Ising model on the star lattice, with J₁, J₂, W and h

The infinite star lattice has sites (0,−5), (−5,0), (5,0), (3,1), (1,3), (0,5), repeated with periods (4,4) and (−4,8), with metric R² = x² + xy + y². Each site has a spin σ = ±1, and H = Σ J σᵢσⱼ + Σ W σᵢσⱼσₖ − Σ h σᵢ, counting each pair once, with couplings labelled by symmetry class. W acts on every image of the triangle (5,0), (3,1), (1,3) (2 per site).

class | R² | example | pairs per site
1 | 3 | (5,0) to (3,1) | 1
2 | 4 | (3,1) to (1,3) | 1/2

Bound the ground-state energy per site, E₀, for (J₁, J₂, W, h) = (3, 2, 1, 1), (6, 1, −1, 1) and (−6, 3, 1, 1).

With spatial averages M = ⟨σ⟩, C = ⟨σᵢσⱼ⟩ and T = ⟨σᵢσⱼσₖ⟩, the energy per site is E = J₁C₁ + (1/2)J₂C₂ + 2WT − hM. An inequality that holds in every state of a small cluster can be averaged over all the cluster's symmetry images. That makes it a linear constraint on these moments in any configuration, periodic or not. Below, a, b, c, … are the values on a cluster's sites, in order, and brackets give the classes of their pairs. Each step adds a constraint that the last optimum violates, and minimizes E again. The steps were picked from a wider search, with the final certificate known.

For (3, 2, 1, 1), E = −M + 3C₁ + C₂ + 2T. Term by term, E ≥ −7 at the moments (M, C₁, C₂, T) = (1, −1, −1, −1).
On the pair a (3,1), b (1,3) [in class 2], L₁ = ⟨(1−a)(1−b)⟩ = 1 − 2M + C₂ ≥ 0. It was −2 at the last optimum; now linear programming gives E ≥ −6 at (0, −1, −1, −1).
On the equilateral triangle a (4,−1), b (5,0), c (3,1) [all pairs in class 1], ⟨(a+b+c)²⟩ = 3 + 6C₁ ≥ 1, as the sum is odd, so L₂ = 1 + 3C₁ ≥ 0. It was −2; now E ≥ −4 at (0, −1/3, −1, −1).
On (5,0), (3,1), (1,3) [bc in class 2; abc in T], ⟨(1+a)(1−b)(1−c) + (1+a)(1+b)(1+c)⟩ = 2 + 2M + 2C₂ + 2T, so L₃ = 1 + M + C₂ + T ≥ 0. It was −1; now E ≥ −11/3 at (1/3, −1/3, −1/3, −1).
On a (4,−1), b (5,0), c (3,1), d (1,3), add these lines, whose means follow the arrows:
  ab → C₁
  acd + bcd → 2T
Over 2⁴ states the least sum is −1, so L₄ = 1 + C₁ + 2T ≥ 0. It was −4/3; now E ≥ −23/9 at (1/9, −1/3, −7/9, −1/3).
The certificate is E + 23/9 = (2/3)L₁ + (13/18)L₂ + (1/3)L₃ + (5/6)L₄, in which no term is negative. From above, a search of periodic cells suggests σ = −1 only at (3,−4), (−1,−3), (4,−1), (7,0), (−4,3), (1,3), (0,5), (7,5), with periods (12,0), (0,12) (18-site cell). Per cell 12 of 18 and 8 of 9 pairs are antiparallel, which matches the optimum, so E₀ = −23/9.
Relative to the ordering energy (a uniformly random configuration’s energy minus this one’s), 23/9, the gap went 174%, 135%, 57%, 43%, 0, and dropping one constraint reopens it to 43% (L₁), 57% (L₂), 4.3% (L₃) or 43% (L₄). For general couplings the multipliers are (J₂ + 2h)/6 on L₁, (6J₁ + J₂ − 6W − h)/18 on L₂, (J₂ − h)/3 on L₃ and (6W + h − J₂)/6 on L₄. Varying h alone, the proof holds for −1 ≤ h ≤ 2. Above 2 the structure is beaten by σ = −1 only where x + y ≡ 1 mod 4 (6-site cell), with moments (1/3, −1/3, −1/3, −1/3).

For (6, 1, −1, 1), E = −M + 6C₁ + (1/2)C₂ − 2T. With L₁ to L₄, E ≥ −9/2 at (1, −1/3, 1, 1).
On (5,0), (3,1), (1,3) [ab in class 1; abc in T], ⟨(1−a)(1−b)(1−c) + (1+a)(1+b)(1−c)⟩ = 2 − 2M + 2C₁ − 2T, so L₅ = 1 − M + C₁ − T ≥ 0. It was −4/3; now E ≥ −25/6 at (−1/3, −1/3, −1, 1).
On the sites of L₁, L₆ = ⟨(1+a)(1+b)⟩ = 1 + 2M + C₂ ≥ 0. It was −2/3; now E ≥ −23/6 at (0, −1/3, −1, 2/3).
On the sites of L₃, ⟨(1−a)(1−b)(1−c) + (1−a)(1+b)(1+c)⟩ = 2 − 2M + 2C₂ − 2T, so L₇ = 1 − M + C₂ − T ≥ 0. It was −2/3, but (−1/3, −1/3, −1/3, 1) still reaches −23/6.
On the sites of L₄, add:
  ab → C₁
  −(acd + bcd) → −2T
Over 2⁴ states the least sum is −1, so L₈ = 1 + C₁ − 2T ≥ 0. It was −4/3; now E ≥ −19/6 at (1/3, −1/3, −1/3, 1/3).
On the sites of L₄, add:
  −(a + b + c + d) → −4M
  ab + ac + bc → 3C₁
  cd → C₂
  −(acd + bcd) → −2T
Over 2⁴ states the least sum is −2, so L₉ = 2 − 4M + 3C₁ + C₂ − 2T ≥ 0. It was −4/3; now E ≥ −53/18 at (−1/9, −1/3, −7/9, 1/3).
The certificate is E + 53/18 = (13/9)L₂ + (1/6)L₆ + (2/3)L₈ + (1/3)L₉. Take σ = +1 only at (1,−4), (−1,−3), (4,−3), (5,0), (−4,1), (1,3), (−1,4), (7,5), with periods (12,0), (0,12) (18-site cell). Per cell 12 of 18 and 8 of 9 pairs are antiparallel, which matches the optimum, so E₀ = −53/18.
Relative to the ordering energy, 53/18, the gap went 53%, 42%, 30%, 30%, 7.5%, 0, and dropping one constraint reopens it to 98% (L₂), 30% (L₈) or 7.5% (L₉). Dropping just L₆ costs nothing. As C₂ = −7/9 − (2/9)L₂ + (2/3)L₆ − (1/3)L₈ + (1/3)L₉, any configuration within ε of E₀ has −7/9 − (1/2)ε ≤ C₂ ≤ −7/9 + 4ε.

For (−6, 3, 1, 1), E = −M − 6C₁ + (3/2)C₂ + 2T. With L₁ to L₉, E ≥ −53/6 at (1/3, 1, −1/3, −1).
On the sites of L₅, ⟨(1−a)(1+b)(1−c) + (1+a)(1−b)(1−c)⟩ = 2 − 2M − 2C₁ + 2T, so L₁₀ = 1 − M − C₁ + T ≥ 0. It was −4/3; now E ≥ −15/2 at (0, 1, −1, 0).
The certificate is E + 15/2 = (1/2)L₁ + L₃ + L₁₀ + 5(1 − C₁). Take σ = −1 only where x − y ≡ 1 mod 3 (6-site cell). Per cell 0 of 6 and 3 of 3 pairs are antiparallel, which matches the optimum, so E₀ = −15/2.
Relative to the ordering energy, 15/2, the gap went 18%, 0, and dropping one constraint reopens it to 18% (L₁₀). Dropping just L₁ or L₃ costs nothing. For general couplings the multipliers are (J₂ − 2W + h)/4 on L₁, (J₂ + 2W − h)/4 on L₃, (6W + h − J₂)/4 on L₁₀ and (J₂ − 4J₁ − 6W − h)/4 on (1 − C₁). Varying h alone, the proof holds for −1 ≤ h ≤ 5. Above 5 the structure is beaten by σ = +1 everywhere, with moments (1, 1, 1, 1).

The searches whose results were kept took 0.5 s.